Local energies for the quantum dimer model on a graph of twelve sites and 17 bonds

The bonds ⟨ij⟩ are 1–2, 1–3, 2–4, 2–5, 3–5, 3–6, 4–7, 5–7, 5–8, 6–8, 6–9, 7–10, 8–10, 8–11, 9–11, 10–12, 11–12. The states are the coverings of all sites by disjoint bonds. Each way of re-pairing two dimers has amplitude −t, and adds v to the energy of the covering that allows it. Enclose the lowest eigenvalue E₀ for
  (a) t = 3; v = −1
  (b) t = 3; v = 5
  (c) t = 1; v = 0

Bounds are rounded outwards (lower ones down, upper ones up). Percentages come from the rounded numbers as printed.

(a) No off-diagonal element is positive, so by Perron–Frobenius some ground state is nonnegative and has every symmetry. Up to the site permutations (1 4)(3 7)(6 10)(9 12) and (1 12)(2 11)(3 10)(4 9)(5 8)(6 7), the amplitudes (with their weights) are ψ₁ on [1–2 3–5 4–7 6–8 9–11 10–12] (2), ψ₂ on [1–2 3–5 4–7 6–9 8–10 11–12] (2), ψ₃ on [1–2 3–5 4–7 6–9 8–11 10–12] (4), ψ₄ on [1–2 3–6 4–7 5–8 9–11 10–12] (2), ψ₅ on [1–3 2–5 4–7 6–9 8–11 10–12] (1). The weight w counts the configurations that share an amplitude. H is symmetric for the squared norm Σ wψ², and ⟨H⟩ = Σ wψ(Hψ)/Σ wψ². On the amplitudes, H acts as
  (Hψ)₁ = −3ψ₁ − 6ψ₃ − 3ψ₄
  (Hψ)₂ = −2ψ₂ − 6ψ₃
  (Hψ)₃ = −3ψ₁ − 3ψ₂ − 3ψ₃ − 3ψ₅
  (Hψ)₄ = −3ψ₁ − ψ₄
  (Hψ)₅ = −12ψ₃ − 4ψ₅
The row sums are −12, −8, −12, −4, −16, so E₀ ≥ −16 (Gershgorin).

For any positive ψ, the lowest level is a weighted average of the entry-by-entry ratios Hψ/ψ, as the overlap of ψ with that nonnegative ground state shows. So the least ratio is a lower bound (Barta), while ⟨H⟩ is an upper bound. ψ = (3, 3, 4, 1, 6) gives Hψ = (−36, −30, −48, −10, −72), with ratios −12, −10, −12, −10, −12. The least gives E₀ ≥ −12, and ⟨H⟩ = (−216 − 180 − 768 − 20 − 432)/(18 + 18 + 64 + 2 + 36) = −808/69 ≤ −11.7101.

ψ = (10, 8, 13, 3, 20) gives Hψ = (−117, −94, −153, −33, −236), with ratios of about −11.7, −11.75, −11.77, −11, −11.8. The least gives E₀ ≥ −59/5 = −11.8, and ⟨H⟩ = (−2340 − 1504 − 7956 − 198 − 4720)/(200 + 128 + 676 + 18 + 400) = −8359/711 ≤ −11.7566.

Hence −11.8 ≤ E₀ ≤ −11.7566, a gap of 0.56% of the trial energy's depth below the best unsymmetrized configuration (at −4). Numerically (uncertified) E₀ ≈ −11.7577, so the lower bound has 97% of the slack.

(b) Now
  (Hψ)₁ = 15ψ₁ − 6ψ₃ − 3ψ₄
  (Hψ)₂ = 10ψ₂ − 6ψ₃
  (Hψ)₃ = −3ψ₁ − 3ψ₂ + 15ψ₃ − 3ψ₅
  (Hψ)₄ = −3ψ₁ + 5ψ₄
  (Hψ)₅ = −12ψ₃ + 20ψ₅
The row sums are 6, 4, 6, 2, 8, so E₀ ≥ 2.

ψ = (3, 2, 2, 6, 2) gives Hψ = (15, 8, 9, 21, 16), with ratios 5, 4, 4.5, 3.5, 8. The least gives E₀ ≥ 7/2 = 3.5, and ⟨H⟩ = (90 + 32 + 72 + 252 + 32)/(18 + 8 + 16 + 72 + 4) = 239/59 ≤ 4.0509.

ψ = (7, 4, 4, 18, 3) gives Hψ = (27, 16, 18, 69, 12), with ratios of about 3.86, 4, 4.5, 3.83, 4. The least gives E₀ ≥ 23/6 ≥ 3.8333, and ⟨H⟩ = (378 + 128 + 288 + 2484 + 36)/(98 + 32 + 64 + 648 + 9) = 3314/851 ≤ 3.8943.

ψ = (33, 17, 17, 88, 13) gives Hψ = (129, 68, 66, 341, 56), with ratios of about 3.91, 4, 3.88, 3.875, 4.31. The least gives E₀ ≥ 31/8 = 3.875, and ⟨H⟩ = (8514 + 2312 + 4488 + 60016 + 728)/(2178 + 578 + 1156 + 15488 + 169) ≤ 3.8867.

Hence 3.875 ≤ E₀ ≤ 3.8867, a gap of 1.1% of the trial energy's depth below the best unsymmetrized configuration (at 5). Numerically E₀ ≈ 3.8863, so the lower bound has 97% of the slack.

(c) Now
  (Hψ)₁ = −2ψ₃ − ψ₄
  (Hψ)₂ = −2ψ₃
  (Hψ)₃ = −ψ₁ − ψ₂ − ψ₅
  (Hψ)₄ = −ψ₁
  (Hψ)₅ = −4ψ₃
The row sums are −3, −2, −3, −1, −4, so E₀ ≥ −4.

ψ = (3, 2, 3, 1, 4) gives Hψ = (−7, −6, −9, −3, −12), with ratios of about −2.33, −3, −3, −3, −3. The least gives E₀ ≥ −3, and ⟨H⟩ = (−42 − 24 − 108 − 6 − 48)/(18 + 8 + 36 + 2 + 16) = −2.85.

ψ = (8, 7, 10, 3, 14) gives Hψ = (−23, −20, −29, −8, −40), with ratios of about −2.875, −2.86, −2.9, −2.67, −2.86. The least gives E₀ ≥ −29/10 = −2.9, and ⟨H⟩ = (−368 − 280 − 1160 − 48 − 560)/(128 + 98 + 400 + 18 + 196) = −302/105 ≤ −2.8761.

ψ = (47, 41, 59, 17, 82) gives Hψ = (−135, −118, −170, −47, −236), with ratios of about −2.87, −2.88, −2.88, −2.76, −2.88. The least gives E₀ ≥ −170/59 ≥ −2.8814, and ⟨H⟩ = (−12690 − 9676 − 40120 − 1598 − 19352)/(4418 + 3362 + 13924 + 578 + 6724) ≤ −2.8765.

Hence −2.8814 ≤ E₀ ≤ −2.8765, a gap of 0.17% of the trial energy's depth below the best unsymmetrized configuration (at 0). Numerically E₀ ≈ −2.87662, so the lower bound has 98% of the slack.